Casimir bounds for a Heisenberg magnet on an infinite comb

Site i has spin sᵢ and spin vector Sᵢ (ħ = 1). H is the sum of h over all shifts of the site numbers by multiples of 2. Enclose the ground-state energy per cell, e₀, for
  (a) h = S₁·S₂ + 2S₁·S₃, with all spins 1/2
  (b) h = S₁·S₂ + S₁·S₃, with spin 1/2 on site 1; 5/2 on site 2
  (c) h = 2S₁·S₂ + 5S₁·S₃, with all spins 3/2
  (d) h = 2S₁·S₂ + 3S₁·S₃, with all spins 1/2

Bounds are rounded outwards (lower ones down, upper ones up). Percentages come from the rounded numbers as printed.

(a) Giving each term its own lowest eigenvalue, e₀ ≥ −9/4. Larger blocks can do better, and the addition of angular momenta solves some of them. Translates of a term count as the same term.

If the spins of two groups of sites add up to p ≥ q, the scalar product of their spin vectors is at least −q(p + 1). Allowing stars (a site with some of its neighbours), write h as the sum of the left sides in
  S₃·(S₁ + S₄ + S₅) ≥ −(1/2)·(5/2) = −5/4
The shared terms add up: 1·2 = 2 for S₁·S₃. So e₀ ≥ −5/4 = −1.25.

For an upper bound, take the state, repeated every four sites, with
  S₃ + S₆ (spin 1) and S₄ + S₅ (spin 1) coupled to spin 0, with scalar product −2
In a group of sites at its largest spin p, Sᵢ acts as sᵢ/p times the group's spin, and an inner bond gives sᵢsⱼ. A bond between separate factors of the state gives ⟨Sᵢᶻ⟩⟨Sⱼᶻ⟩. Two cells give e₀ ≤ [−1/2 − 1/2 + 2·(−1/2)]/2 = −1.

Hence −1.25 ≤ e₀ ≤ −1, a gap of 25% of the trial energy's depth below the spectrum's mean (at 0). A ring of 12 sites gives −1.172 (uncertified).

(b) Term by term, e₀ ≥ −5/2.

Allowing stars, write h as the sum of the left sides in
  (1/2)S₁·S₂ ≥ −(1/2)·(1/2)·(7/2) = −7/8
  (1/2)S₃·(S₁ + S₄ + S₅) ≥ −(1/2)·(1/2)·(9/2) = −9/8
Here 1/2 + 1/2 = 1 for S₁·S₂; (1/2)·2 = 1 for S₁·S₃. So e₀ ≥ −2.

For an upper bound, take the state, repeated every four sites, with
  S₂ and S₁ coupled to spin 2 up, with scalar product −7/4 and ⟨S₁ᶻ⟩ = −1/3, ⟨S₂ᶻ⟩ = 7/3
  S₄ and S₃ coupled to spin 2 down, with scalar product −7/4 and ⟨S₃ᶻ⟩ = 1/3, ⟨S₄ᶻ⟩ = −7/3
The moments follow from a rule: if spins p and q are coupled to total spin S with Sᶻ = S, the first has the mean z component [S(S+1) + p(p+1) − q(q+1)]/(2S + 2). Two cells give e₀ ≤ [−7/4 + (−1/3)·(1/3) − 7/4 + (1/3)·(−1/3)]/2 = −67/36 ≤ −1.8611.

Hence −2 ≤ e₀ ≤ −1.8611, a gap of 7.5% of the trial energy's depth below the spectrum's mean (at 0). A ring of 6 sites, which the trial state does not fit, gives −1.859.

(c) Term by term, e₀ ≥ −105/4.

Allowing stars, write h as the sum of the left sides in
  (1/2)S₃·(S₁ + S₅) ≥ −(1/2)·(3/2)·4 = −3
  2S₃·(S₁ + S₄ + S₅) ≥ −2·(3/2)·(11/2) = −33/2
Here (1/2)·2 + 2·2 = 5 for S₁·S₃. So e₀ ≥ −39/2 = −19.5.

For an upper bound, take the state, repeated every four sites, with
  S₁ᶻ = S₄ᶻ = −3/2, S₂ᶻ = S₃ᶻ = 3/2
Two cells give e₀ ≤ [2·(−3/2)·(3/2) + 5·(−3/2)·(3/2) + 2·(3/2)·(−3/2) + 5·(3/2)·(−3/2)]/2 = −63/4 = −15.75.

Hence −19.5 ≤ e₀ ≤ −15.75, a gap of 24% of the trial energy's depth below the spectrum's mean (at 0). A ring of 6 sites, which the trial state does not fit, gives −13.562.

(d) Term by term, e₀ ≥ −15/4.

Allowing stars, write h as the sum of the left sides in
  (1/2)S₁·S₂ ≥ −(1/2)·(1/2)·(3/2) = −3/8
  (3/2)S₃·(S₁ + S₄ + S₅) ≥ −(3/2)·(1/2)·(5/2) = −15/8
Here 1/2 + 3/2 = 2 for S₁·S₂; (3/2)·2 = 3 for S₁·S₃. So e₀ ≥ −9/4 = −2.25.

For an upper bound, take the state, repeated every four sites, with
  S₃ + S₆ (spin 1) and S₄ + S₅ (spin 1) coupled to spin 0, with scalar product −2
Two cells give e₀ ≤ [2·(−1/2) + 2·(−1/2) + 3·(−1/2)]/2 = −7/4 = −1.75.

Hence −2.25 ≤ e₀ ≤ −1.75, a gap of 29% of the trial energy's depth below the spectrum's mean (at 0). A ring of 12 sites gives −1.997.